Delsarte–Yudin bounds for 37 axes on ℝP² with the Gaussian core exp(−25r²)

N = 37 undirected axes in ℝ³ act as classical particles. Two at an angle θ have the distance r = sin θ. The energy E sums exp(−25r²) over all 666 pairs, and E₀ is its minimum.

Bounds are rounded outwards (lower ones down, upper ones up). Gaps come from the printed bounds, and shares of the gap are rounded so that they add up.

With t = cos²θ, a pair has f(t) = exp(25t − 25). The zonal polynomials of ℝP² are P₁ = (3t − 1)/2, P₂ = (35t² − 30t + 3)/8, P₃ = (231t³ − 315t² + 105t − 5)/16, P₄ = (6435t⁴ − 12012t³ + 6930t² − 1260t + 35)/128, P₅ = (46189t⁵ − 109395t⁴ + 90090t³ − 30030t² + 3465t − 63)/256, … By the addition theorem, each structure factor S_k = 1 + (2/37) Σ_pairs P_k(t) is a sum of squares. For h = Σ c_k P_k,
E = 684.5 c₀ − 18.5 h(1) + Σ_pairs (f − h) + 18.5 Σ_(k≥1) c_k S_k,
so E₀ ≥ 684.5 c₀ − 18.5 h(1) if h ≤ f and c₁, c₂, … ≥ 0.

Where should h touch f? The uniform moments are ⟨t^j⟩ = 1/3, 1/5, 1/7, 1/9, 1/11, 1/13, 1/15, 1/17, … If S₁ to S_m vanished, a particle's 36 partners would have Σ t^j = 37⟨t^j⟩ − 1 = 34/3, 32/5, 30/7, 28/9, 26/11, 24/13, 22/15, 20/17, … up to j = m. Rule m, the Gauss or Radau quadrature for these sums, puts w partners at each root t of a polynomial. As f's derivatives are nonnegative, its Hermite interpolant there is an h ≤ f. Each has c_k ≥ 0, and proves E₀ ≥ 18.5 Σ w f. The last column is the rule's own 1 + Σ w P_(m+1)(t), which no real configuration can make negative. All entries are calculated from the unrounded t and w.
m | polynomial | t (w) | f(t) | lower bound | S_(m+1)
1 | 54t − 17 | 0.315 (36) | 3.637×10⁻⁸ | 2×10⁻⁵ | −12
2 | t(85t − 48) | 0 (15.93), 0.565 (20.07) | 1.389×10⁻¹¹, 1.879×10⁻⁵ | 0.006 | −9.7
3 | 1085t² − 870t + 81 | 0.108 (23.28), 0.694 (12.72) | 2.042×10⁻¹⁰, 0.0004799 | 0.11 | −7.7
4 | t(1701t² − 1750t + 345) | 0 (10.07), 0.266 (17), 0.763 (8.93) | 1.389×10⁻¹¹, 1.069×10⁻⁸, 0.002670 | 0.441 | −5.8
5 | 2541t³ − 3150t² + 945t − 40 | 0.050 (16.31), 0.390 (12.77), 0.799 (6.91) | 4.905×10⁻¹¹, 2.410×10⁻⁷, 0.006527 | 0.834 | −3.7
6 | t(3432t³ − 4851t² + 1890t − 175) | 0 (6.96), 0.135 (12.92), 0.465 (10.11), 0.814 (6.01) | 1.389×10⁻¹¹, 4.034×10⁻¹⁰, 1.555×10⁻⁶, 0.009484 | 1.054 | −0.53
7 | 57915t⁴ − 84084t³ + 34650t² − 3780t + 35 | 0.010 (8.64), 0.154 (11.68), 0.473 (9.74), 0.815 (5.94) | 1.792×10⁻¹¹, 6.516×10⁻¹⁰, 1.899×10⁻⁶, 0.009730 | 1.069 | 7.0
At m = 8, the rule has a root outside (0, 1). Rule 7 has S₉ = 1.1, S₁₀ = −3.3, S₁₁ = 2.8, S₁₂ = −1.2, S₁₃ = 2.2.

For an explicit h of degree 4, round the nodes to 0, 0.25, 0.25, 0.75, 0.75 (doubled where h is tangent). Calculated unrounded and shown to 6 decimals (or to one digit where that would give 0), f's divided differences are
order 0: 1×10⁻¹¹, 7×10⁻⁹, 7×10⁻⁹, 0.00193, 0.00193
order 1: 3×10⁻⁸, 2×10⁻⁷, 0.003861, 0.048261
order 2: 0.000001, 0.007721, 0.088801
order 3: 0.010294, 0.162159
order 4: 0.202486
h = 1×10⁻¹¹ + (3×10⁻⁸)t + 0.000001t(t − 0.25) + 0.010294t(t − 0.25)² + 0.202486t(t − 0.25)²(t − 0.75)
= 1×10⁻¹¹ − 0.008848t + 0.083441t² − 0.242813t³ + 0.202486t⁴
= 0.00155 + 0.007969 P₁ + 0.011358 P₂ + 0.009362 P₃ + 0.004028 P₄.
Here f − h = t(t − 0.25)²(t − 0.75)² f⁽⁵⁾(ξ)/120 ≥ 0, h(1) = 0.03427 and E₀ ≥ 0.42.

Rule 7 violates S₁₀ ≥ 0. Linear programs go further, with h ≤ f proved in interval arithmetic.
degree | k > 7 held at S_k ≈ 0 | nearest shells t (w) with w ≥ 0.01, uncertified | lower bound | next S_k ≤ −0.002 (k ≤ 24) | seconds
10 | 9, 10 | 0.21 (5.79), 0.48 (9.3), 0.815 (5.9) | 1.076 | S₁₁ = −2.1 | 0.1
11 | 9, 10, 11 | 0.335 (3.55), 0.497 (7.78), 0.816 (5.83) | 1.0894 | S₁₂ = −1.4 | 0.1
12 | 9, 10, 11, 12 | 0.401 (5.09), 0.519 (5.51), 0.817 (5.78) | 1.0963 | S₁₅ = −0.80 | 0.1
15 | 9, 10, 11, 12, 15 | 0.404 (5.2), 0.521 (5.36), 0.817 (5.78) | 1.0965 | S₁₈ = −0.70 | 0.2
24 | 9, 10, 11, 12, 19, 20, 23 | 0.433 (3.14), 0.525 (4.83), 0.817 (5.78) | 1.0969 | – | 0.2

The best of 1000 numerical descents has, numerically, the point group D3d, 9 kinds of site and the Delaunay coordinations 5 (×6), 6 (×31), with t from 2×10⁻⁵ to 0.842. Its verified energy gives 1.0969 ≤ E₀ ≤ 1.1871. Relative to the upper bound, the gap is 100% at degree 1, 99% at 2, 91% at 3, 63% at 4, 30% at 5, 11% at 6, 9.9% at 7, 9.4% at 10, 8.2% at 11, 7.6% at 12, 7.6% at 15 and 7.6% at 24.

Of the remaining gap of 0.0902, Σ (f − h) supplies 62.5% (all shares are uncertified, and from unrounded values). Here the trial's pairs are assigned to the relaxed optimum's nearest shell in t:
r | partners, relaxed | partners, trial | share of gap
0.428 | 5.78 | 5.84 | 59.5%
0.689 | 4.83 | 5.19 | 1.8%
0.753 | 3.14 | 2.76 | under 0.1%
0.785 | 2.62 | 2.92 | 0.5%
0.918 | 8.34 | 7.3 | 0.4%
0.946 | 2.30 | 3.41 | under 0.1%
0.976 | 3.20 | 2.59 | 0.1%
1.000 | 5.80 | 6 | 0.2%
The S_k supply 37.5%, with 4.4% from those that the next table leaves out. Forbidding P_k at degree 24 adds the last column to the relative gap. A 0 means zero within the solvers' tolerance.
k | c_k | relaxed S_k | trial S_k | share of gap | loss
1 | 0.0279 | 0 | 0.00012 | 0.1% | 92%
2 | 0.0400 | 0 | 0.0019 | 1.6% | 92%
3 | 0.0395 | 0 | 0.0069 | 5.5% | 89%
5 | 0.0153 | 0 | 0.021 | 6.6% | 47%
6 | 0.00463 | 0 | 0.054 | 5.1% | 20%
7 | 0 | 0.40 | 0.76 | 0% | 0
8 | 0 | 6.4 | 5.4 | 0% | 0
9 | 0.00132 | 0 | 0.34 | 9.2% | 1.6%
10 | 0.00183 | 0 | 0.13 | 5.0% | 1.4%

No slack term can exceed the gap, so a ground state has every r ≥ 0.27 (by interval bounds on the last f − h; the trial's least is 0.398) and S₁ ≤ 0.0902/(18.5c₁) ≤ 0.18.